Ground-state energy of soft matter in 4 dimensions with the Hertzian repulsion max(0, 1 − r/2)^(5/2)

Identical classical particles lie in 4 dimensions at mean density 1, with the pair energy v(r) = max(0, 1 − r/2)^(5/2). They may coincide. Bound e₀, the infimum of the energy per particle e over all periodic configurations, with any cell and any number of particles in it.

Bounds are rounded outwards (lower ones down, upper ones up). Unless stated otherwise, gaps come from the printed bounds, and shares of the gap are rounded so that they add up.

Poisson summation gives, for any smooth and rapidly falling radial h,
e = [ĥ(0) − h(0)]/2 + ½ Σ n (v − h)(r) + ½ Σ m ĥ(k),
where n is the mean number of partners at distance r, m ≥ 0 is the Bragg intensity at |k| > 0 (1 for each reciprocal vector of a lattice), and transforms use exp(−2πik·x). The first term is Cohn and Kumar's bound if h ≤ v and ĥ ≥ 0. Numerically v̂(0) = 3.36546, and v̂ stays above −10⁻⁵ up to k = 4.

The best trial crystal from a wider scan, and four of its rivals, with each pair on a site costing v(0) = 1. Both v and e use the unrounded r, and e covers all shells, with the tail bounded.
crystal | per site | first three r (n) on other sites | v(r) | e, at most
A₄ | 1 | 1.156 (20), 1.636 (30), 2.003 (60) | 0.116, 0.0142, 0 | 1.3679
ℤ⁴ | 1 | 1 (8), 1.414 (24), 1.732 (32) | 0.177, 0.0464, 0.00657 | 1.3694
D₄ | 1 | 1.189 (24), 1.682 (24), 2.06 (96) | 0.105, 0.0101, 0 | 1.3769
ℤ⁴ | 2 | 1.189 (16), 1.682 (48), 2.06 (64) | 0.105, 0.0101, 0 | 1.580
A₄ | 2 | 1.375 (40), 1.945 (60), 2.382 (120) | 0.0545, 0.000125, 0 | 1.595
Thick alternating slabs of two crystals do better: A₄ with 1 per site (volume 0.99 per particle, e ≤ 1.38382) and ℤ⁴ with 1 per site (volume 1.03 per particle, e ≤ 1.31956). The lever rule gives them 3/4 and 1/4 of the particles, so e₀ ≤ 1.3678.

A certificate of degree 3. With x = 0.5πr² and y = πk²/0.5, the transform takes x, x², x³ times e⁻ˣ to 2 − y, 6 − 6y + y², 24 − 36y + 12y² − y³ times 0.5^(−2) e⁻ʸ. So
h = (0.5857 + 0.09884x + 0.07294x² − 0.01873x³) e⁻ˣ has
ĥ = 0.5^(−2) (0.7715 + 0.1378y − 0.15182y² + 0.01873y³) e⁻ʸ.
Interval arithmetic proves h ≤ v and ĥ ≥ 0. It's nearly tight at r = 1.05 (v = 0.1555, h = 0.1554), r = 1.81 (v = 0.002782, h = 0.002756) and k = 0.89 (ĥ = 0.00016). With ĥ(0) = 3.0860 it gives e₀ ≥ 1.25.

Higher degrees, verified in the same way, with the best of five widths. Gaps are relative to the correlation energy, 0.3149, by which the upper bound undercuts the 1.6827 of uncorrelated particles. The shells (uncertified) are the first with a weight over 0.001 in the relaxed optimum, the cheapest n, m ≥ 0 that obey Poisson's formula to that degree. No configuration need have them.
degree | x/πr² | r (n) | k (m) | lower bound | gap | seconds (for that width)
3 | 0.5 | 1.05 (14.3), 1.814 (109) | 0.891 (5.2) | 1.252 | 37% | 0.09
7 | 1 | 1.106 (16.2), 1.348 (4.44), 1.826 (85.9) | 0.86 (2.31), 1.319 (32.7) | 1.3135 | 17% | 0.3
15 | 1 | 1.097 (15.8), 1.473 (9.54), 1.832 (74.8) | 0.858 (2.37), 1.314 (31) | 1.3260 | 13% | 0.2
27 | 1 | 1.097 (15.8), 1.477 (9.64), 1.833 (74.2) | 0.858 (2.37), 1.314 (31) | 1.3264 | 13% | 0.3
41 | 1.5 | 1.098 (15.8), 1.477 (9.62), 1.832 (74.2) | 0.858 (2.37), 1.314 (31) | 1.3264 | 13% | 0.5
So 1.3264 ≤ e₀ ≤ 1.3678.

The gap, from unrounded values, shell by shell in the best trial state (within a slab, m is multiplied by its density):
crystal, per site | shell | n or m | share of gap
A₄, 1 | r = 1.154 | 20 | 0.8%
A₄, 1 | r = 1.631 | 30 | 1.5%
A₄, 1 | k = 1.097 | 10.1 | 42.6%
A₄, 1 | k = 1.343 | 20.2 | 1.3%
ℤ⁴, 1 | r = 1.007 | 8 | 0.7%
ℤ⁴, 1 | r = 1.425 | 24 | 0.1%
ℤ⁴, 1 | k = 0.993 | 7.77 | 12.0%
ℤ⁴, 1 | k = 1.404 | 23.3 | 3.7%
The density difference between the slabs, which is intensity near k = 0, supplies 1.2%. Farther shells supply 36.1%.

The last h also proves e₀ ≥ 1.6353ρ − 0.3089 at every density ρ.